Proving the ground-state spin of a six-site cluster with 10 bonds as the repulsion varies

The six sites have one orbital each, and the 10 bonds are 1–2–3–4–5–6, 1–5, 2–4, 2–5, 2–6 and 4–6. The Hamiltonian is H = −t Σ hᵢⱼ + U Σ nᵢ↑nᵢ↓, where hᵢⱼ = Σσ (c†ᵢσ cⱼσ + h.c.) hops along a bond. Here t = −1, so energies are in units of |t|.

E(S) is the finite model's lowest energy with four electrons and total spin S. Which spin is lowest at each point of 6 ≤ U ≤ 24?

Lower bounds are rounded down, intervals where the spin is proved are rounded inwards, and those that contain a crossing outwards. Percentages come from the printed intervals.

The one-electron levels are −1.752, −1.618, −1, 0.159, 0.618 and 3.593, so four free electrons close a shell below a gap of 0.618. Values on a grid prove nothing in between, but each E is a minimum of functions linear in U, and so is concave. It therefore lies above the chord through any two lower bounds, between their points, and below the straight line ⟨H(U)⟩ of any one trial state, whose slope is that state's number of doubly occupied sites. The lower bounds below come from verified Cholesky factorizations (the numbers of multiplets are 105 for S = 0 and 105 for S = 1; 0.09 s in all), and the lines from the lowest state at each point, rounded upwards.

U | E(0) ≥ | line above E(0) | E(1) ≥ | line above E(1) | other spins ≥
6 | −4.8393 | −5.5891 + 0.125U | −4.7208 | −5.2449 + 0.0874U | −4.2107
10 | −4.5070 | −5.0482 + 0.0542U | −4.4873 | −4.8742 + 0.0387U | −4.2107
11.5 | −4.4356 | −4.916 + 0.0418U | −4.4359 | −4.7849 + 0.0304U | −4.2107
12 | −4.4155 | −4.8779 + 0.0386U | −4.4213 | −4.7591 + 0.0282U | −4.2107
16 | −4.2990 | −4.65 + 0.022U | −4.3344 | −4.6019 + 0.0168U | −4.2107
24 | −4.1823 | −4.4137 + 0.0097U | −4.2704 | −4.3899 + 0.005U | −4.2107

The lines above E(1) from U = 16 and 24 meet at U ≈ 17.966, at a height of −4.3001. The nearest rival chord, under E(0), is at −4.2703 there and clears both ends too, so S = 1 on that whole interval. Between U = 10 and 11.5, the chord under E(1) minus the line −5.0482 + 0.0542U above E(0) goes from 0.0189 to −0.0110, which gives S = 0 from 10 up to 10.948. Between U = 16 and 24, the chord under the other spins minus the line −4.6019 + 0.0168U above E(1) goes from 0.1224 to −0.0120, which gives S = 1 from 16 up to 23.285. The points were chosen one at a time, each near the middle of a long stretch that was still open. Using every interval's chords and the lines from its two ends, they decide this much:

point added | proved | share of the range left open
6 and 24 | S = 0 on (6, 7.18); S = 1 on (21.22, 24) | 78%
16 | S = 0 on (6, 7.36); S = 1 on (15.09, 24) | 43%
12 | S = 0 on (6, 7.57); S = 1 on (11.88, 24) | 24%
10 | S = 0 on (6, 10.89); S = 1 on (11.71, 24) | 4.6%
11.5 | S = 0 on (6, 11.42); S = 1 on (11.54, 24) | 0.67%

The singlet and the triplet cross somewhere in 11.42 ≤ U ≤ 11.54. At U = 11.5 their lines' slopes are 0.0418 and 0.0304, so raising U favours the triplet.